The order of the low levels of He₃⁴⁺ beside a charge −1/2 (centred triangle, R = 1.25 bohr)

Two electrons move in the continuum around fixed point charges: He(2), He(3) and X form an equilateral triangle, at a distance R from He(1) at its centre, where R = 1.25. In atomic units Ĥ = h₁ + h₂ + 1/r₁₂, with h = −∇²/2 − 2/r_He(1) − 2/r_He(2) − 2/r_He(3) + (1/2)/r_X. Energies omit the Coulomb energy among the centres, −1/1.25 + 2·4/1.25 − 2·1/2.165 + 4/2.165 ≈ 6.524. The point group is C2v, with He(1) at (0, 0, 0.29), He(2) at (0, 1.08, −0.34), He(3) at (0, −1.08, −0.34) and X at (0, 0, 1.54). Levels are numbered 1¹A₁, 2¹A₁, … in each sector. How much of their order can be proved?

Bounds are rounded outwards (lower ones down, upper ones up). Gaps come from the printed numbers.

The states of h below −0.75 are counted by the eigenvalues above 1 of its Birman–Schwinger kernel. Expanding that in 2024 Sturmians, with a bound on the rest, shows that eigenvalue number 30 is at most 0.983, so there are only 29: 12×a₁ + 7×b₂ + 7×b₁ + 3×a₂. Gaussian orbitals |i⟩ approximate those, and 5×a₁ + 3×b₂ + 3×b₁ + a₂ more allow for correlation. Bounds on their residuals prove h ≥ Σ eᵢ|i⟩⟨i| − 0.75(1 − P), where P projects on all 41. These are the main ones used below, with their radius about the centre of |charge|, their mean inverse distance from each kind of centre (which shows where they sit) and their e:

orbital | √⟨r²⟩ | ⟨1/r_He(1)⟩ | ⟨1/r_He(2)⟩ | ⟨1/r_X⟩ | e
1a₁ | 0.910 | 1.72 | 1.02 | 0.63 | −5.121
1b₂ | 1.30 | 0.83 | 1.36 | 0.48 | −4.112
2a₁ | 1.29 | 1.42 | 1.08 | 0.60 | −3.338
1b₁ | 1.54 | 0.80 | 0.66 | 0.50 | −2.504
3a₁ | 1.6 | 0.72 | 0.74 | 0.49 | −2.317
4a₁ | 2.2 | 0.57 | 0.56 | 0.47 | −1.902
2b₂ | 2.0 | 0.64 | 0.62 | 0.51 | −1.769
1a₂ | 2.1 | 0.55 | 0.59 | 0.41 | −1.715
3b₂ | 2.7 | 0.45 | 0.53 | 0.36 | −1.619

Without repulsion a configuration has its bare energy, the sum of its e. A state with an electron outside P is only known to lie above −5.121 − 0.75 = −5.871, a ceiling on every bound from these orbitals. Bazley's projection restores part of the repulsion: by Cauchy–Schwarz, 1/r₁₂ is at least the operator that is (Q r₁₂ Q)⁻¹ on a set Q of configurations and 0 elsewhere, so that replacement lowers every level. Here Q holds all 1681 products, and the true Ĥ in the same space gives upper bounds (32 s). Each gap is relative to the level's distance below the one-electron ion at −5.113.

level | leading configuration (uncertified) | its bare energy | lower | upper | gap
1¹A₁ | (1a₁)² 95% | −5.121 − 5.121 = −10.242 | −9.257 | −9.202 | 1.3%
1³B₂ | 1a₁ 1b₂ 99% | −5.121 − 4.112 = −9.233 | −8.607 | −8.589 | 0.52%
1¹B₂ | 1a₁ 1b₂ 96% | −5.121 − 4.112 = −9.233 | −8.255 | −8.195 | 1.9%
1³A₁ | 1a₁ 2a₁ 99% | −5.121 − 3.338 = −8.459 | −7.765 | −7.736 | 1.1%
2¹A₁ | 1a₁ 2a₁ 47% | −5.121 − 3.338 = −8.459 | −7.632 | −7.575 | 2.3%
3¹A₁ | 1a₁ 2a₁ 44% | −5.121 − 3.338 = −8.459 | −7.214 | −7.123 | 4.5%
1³B₁ | 1a₁ 1b₁ 98% | −5.121 − 2.504 = −7.625 | −7.000 | −6.982 | 0.96%
1¹B₁ | 1a₁ 1b₁ 95% | −5.121 − 2.504 = −7.625 | −6.904 | −6.871 | 1.9%
2³B₂ | 1b₂ 2a₁ 98% | −4.112 − 3.338 = −7.450 | −6.861 | −6.836 | 1.5%
2³A₁ | 1a₁ 3a₁ 97% | −5.121 − 2.317 = −7.438 | −6.829 | −6.809 | 1.2%
4¹A₁ | 1a₁ 3a₁ 88% | −5.121 − 2.317 = −7.438 | −6.734 | −6.687 | 3.0%
2¹B₂ | 1b₂ 2a₁ 68% | −4.112 − 3.338 = −7.450 | −6.558 | −6.501 | 4.1%
3³A₁ | 1a₁ 4a₁ 96% | −5.121 − 1.902 = −7.023 | −6.544 | −6.527 | 1.2%
5¹A₁ | 1a₁ 4a₁ 92% | −5.121 − 1.902 = −7.023 | −6.509 | −6.481 | 2.0%
3³B₂ | 1a₁ 2b₂ 86% | −5.121 − 1.769 = −6.890 | −6.368 | −6.346 | 1.8%
1¹A₂ | 1a₁ 1a₂ 87% | −5.121 − 1.715 = −6.836 | −6.350 | −6.330 | 1.6%
1³A₂ | 1a₁ 1a₂ 94% | −5.121 − 1.715 = −6.836 | −6.343 | −6.323 | 1.7%
4³B₂ | 1a₁ 3b₂ 88% | −5.121 − 1.619 = −6.740 | −6.330 | −6.314 | 1.3%
3¹B₂ | 1a₁ 3b₂ 89% | −5.121 − 1.619 = −6.740 | −6.315 | −6.290 | 2.1%
4¹B₂ | 1a₁ 2b₂ 64% | −5.121 − 1.769 = −6.890 | −6.305 | −6.252 | 4.7%

The same calculation puts every other level at −6.185 or above, so exactly 11·1 + 9·3 = 38 states lie lower, counting each level's spin and spatial degeneracy. The proved order is 1¹A₁ < 1³B₂ < 1¹B₂ < 1³A₁ < 2¹A₁ < 3¹A₁ < 1³B₁ < 1¹B₁ < 2³B₂ < 2³A₁ < 4¹A₁ < {2¹B₂, 3³A₁, 5¹A₁} < {3³B₂, 1¹A₂, 1³A₂, 4³B₂, 3¹B₂, 4¹B₂}, with chains of overlapping enclosures in braces. Within braces, 3³A₁ lies below 5¹A₁; 3³B₂ lies below 1³A₂ and 4³B₂; 1¹A₂ and 1³A₂ lie below 3¹B₂ and 4¹B₂; 4³B₂ lies below 4¹B₂. Repulsion puts 4³B₂ below 4¹B₂, although 1a₁ 3b₂ starts 0.150 above 1a₁ 2b₂.

Separate Temple–Lehmann bounds with correlated Gaussians narrow 1¹A₁ to [−9.2062497, −9.2062250], 1³B₂ to [−8.5897134, −8.5896976] and 1¹B₂ to [−8.1996981, −8.1996665].

Where one configuration makes up at least half of both a triplet and a singlet of the same symmetry, the best of these enclosures test Hund's rule. The means are those of the pure configuration in each spin:

configuration | levels | ⟨r₁₂⟩ | ⟨1/r₁₂⟩ | singlet − triplet | lower level
1a₁ 1b₂ | 1³B₂, 1¹B₂ | 1.74, 1.16 | 0.653, 1.13 | [0.3899995, 0.3900469] | triplet
1a₁ 1b₁ | 1³B₁, 1¹B₁ | 1.75, 1.56 | 0.665, 0.826 | [0.078, 0.129] | triplet
1b₂ 2a₁ | 2³B₂, 2¹B₂ | 1.96, 1.30 | 0.606, 1.09 | [0.278, 0.360] | triplet
1a₁ 3a₁ | 2³A₁, 4¹A₁ | 1.79, 1.67 | 0.652, 0.795 | [0.075, 0.142] | triplet
1a₁ 4a₁ | 3³A₁, 5¹A₁ | 2.26, 2.24 | 0.512, 0.575 | [0.018, 0.063] | triplet
1a₁ 2b₂ | 3³B₂, 4¹B₂ | 2.06, 2.02 | 0.578, 0.645 | [0.041, 0.116] | triplet
1a₁ 1a₂ | 1³A₂, 1¹A₂ | 2.16, 2.14 | 0.543, 0.583 | [−0.027, 0.013] | undecided
1a₁ 3b₂ | 4³B₂, 3¹B₂ | 2.70, 2.68 | 0.439, 0.485 | [−0.001, 0.040] | undecided